Closed-form bounds for a C₁₄H₁₄ hydrocarbon with one hexagon in the Hubbard model

The molecule is C₁₄H₁₄, with the SMILES C=CC(C=C)=CC(=C)c1ccccc1. Its 14 carbons, numbered in that order, have one π orbital each, and the 14 bonds are 1–2–3–4–5, 6–7–8, 9–10–11–12–13–14, 3–6, 7–9 and 9–14. The Hamiltonian is H = −t Σ hᵢⱼ + U Σ nᵢ↑nᵢ↓, where hᵢⱼ = Σσ (c†ᵢσ cⱼσ + h.c.) hops along a bond. Here t = 1 and U = 1, so energies are in units of t.

We bracket E₀, the lowest energy of this finite lattice model with 14 π electrons, from the bond graph and its spectrum. Working figures are rounded, while bounds come from interval arithmetic.

Bounds are rounded outwards (lower ones down, upper ones up), and working figures to the nearest. Gaps and percentages come from the printed bounds, and a percentage after “at least” is rounded down.

The graph is bipartite, with the seven atoms 1, 3, 5, 7, 10, 12 and 14 on one sublattice and seven on the other, so by Lieb's theorem the ground state has spin 0. Its adjacency matrix A has no zero eigenvalues, and the eigenvalues are ±x, where y = x² solves y⁷ − 14y⁶ + 74y⁵ − 188y⁴ + 245y³ − 162y² + 48y − 4 = 0. So x = 2.2495, 1.9564, 1.5139, 1 (twice), 0.8305 and 0.3614. Dropping the repulsion gives E₀ ≥ −2Σx ≥ −17.824.

Langer and Mattis's bound splits H − 3.5 by spin, into two copies of Tσ + 0.25Σsᵢ(nᵢσ − ½), where Tσ is one spin's hopping and sᵢ = 2nᵢ,−σ − 1 = ±1 is conserved. With s the diagonal matrix of those signs, each is at least −½tr√(A² + 0.0625 − 0.25(As + sA)). Changing sign on one sublattice reverses only the last term, so by concavity it can be dropped:
E₀ ≥ 3.5 − tr√(A² + 0.0625) ≈ 3.5 − 2(2.2633 + 1.9723 + 1.5344 + 2×1.0308 + 0.8673 + 0.4394) = −14.7766, and the certified bound is E₀ ≥ −14.777.

Counting closed walks avoids the eigenvalues. From tr A² = 28, Jensen's inequality gives E₀ ≥ 3.5 − 14√(2 + 0.0625) ≥ −16.606. The graph has 14 bonds, 17 two-bond paths, 20 three-bond paths, three three-armed stars and one 6-cycle, so tr A⁴ = 2×14 + 4×17 = 96 and tr A⁶ = 2×14 + 12×17 + 6×20 + 12×3 + 12×1 = 400. The Gauss rule with these moments of y = x² has nodes at the roots of 35y² − 182y + 124, 0.8064 and 4.3936, with weights 9.3416 and 4.6584. It can only overestimate √(y + 0.0625), whose fourth derivative is negative, so E₀ ≥ −15.042, which recovers 86% of the 1.829 that Jensen lost.

From above, the free determinant has double occupancy 1/4 on each atom, so E₀ ≤ 3.5 − 2Σx ≤ −14.323.

The free determinant Φ can also be mixed with Σ(nᵢ↑ − ½)(nᵢ↓ − ½)Φ. Φ's bond orders pᵢⱼ = (sign A)ᵢⱼ are 0.892 (1–2), 0.433 (2–3), 0.718 (3–6), 0.470 (6–7), 0.796 (7–8), 0.365 (7–9), 0.620 (9–10), 0.676 (10–11) and 0.660 (11–12) up to symmetry. Before rounding, they have Σp⁴ = 3.254 over all pairs and Σp³ = 4.281 over bonds. By Wick's theorem the new state has norm² v = (14 + 2×3.254)/16 = 1.282, and lies (17.823 + 2×4.281)/(4v) = 5.145 above Φ. This two-state mixture has about −14.323 + 2.5725 − √(2.5725² + v), and gives E₀ ≤ −14.561.

With the two-state mixture, −14.777 ≤ E₀ ≤ −14.561, a gap of 1.5% of that state's binding energy from separate atoms. A matrix-product state of bond dimension 200 reaches −14.605, so at least 20% of that gap is on the upper side. Redoing the closed-form constructions at other U gives:

U | E₀ ≥ | ≤ free determinant | ≤ two-state mixture | gap to the best of these
0.25 | −16.979 | −16.948 | −16.964 | 0.088%
0.5 | −16.191 | −16.073 | −16.135 | 0.35%
2 | −12.481 | −10.823 | −11.677 | 6.9%
3 | −10.716 | −7.323 | −9.011 | 19%
4 | −9.330 | −3.823 | −6.458 | 44%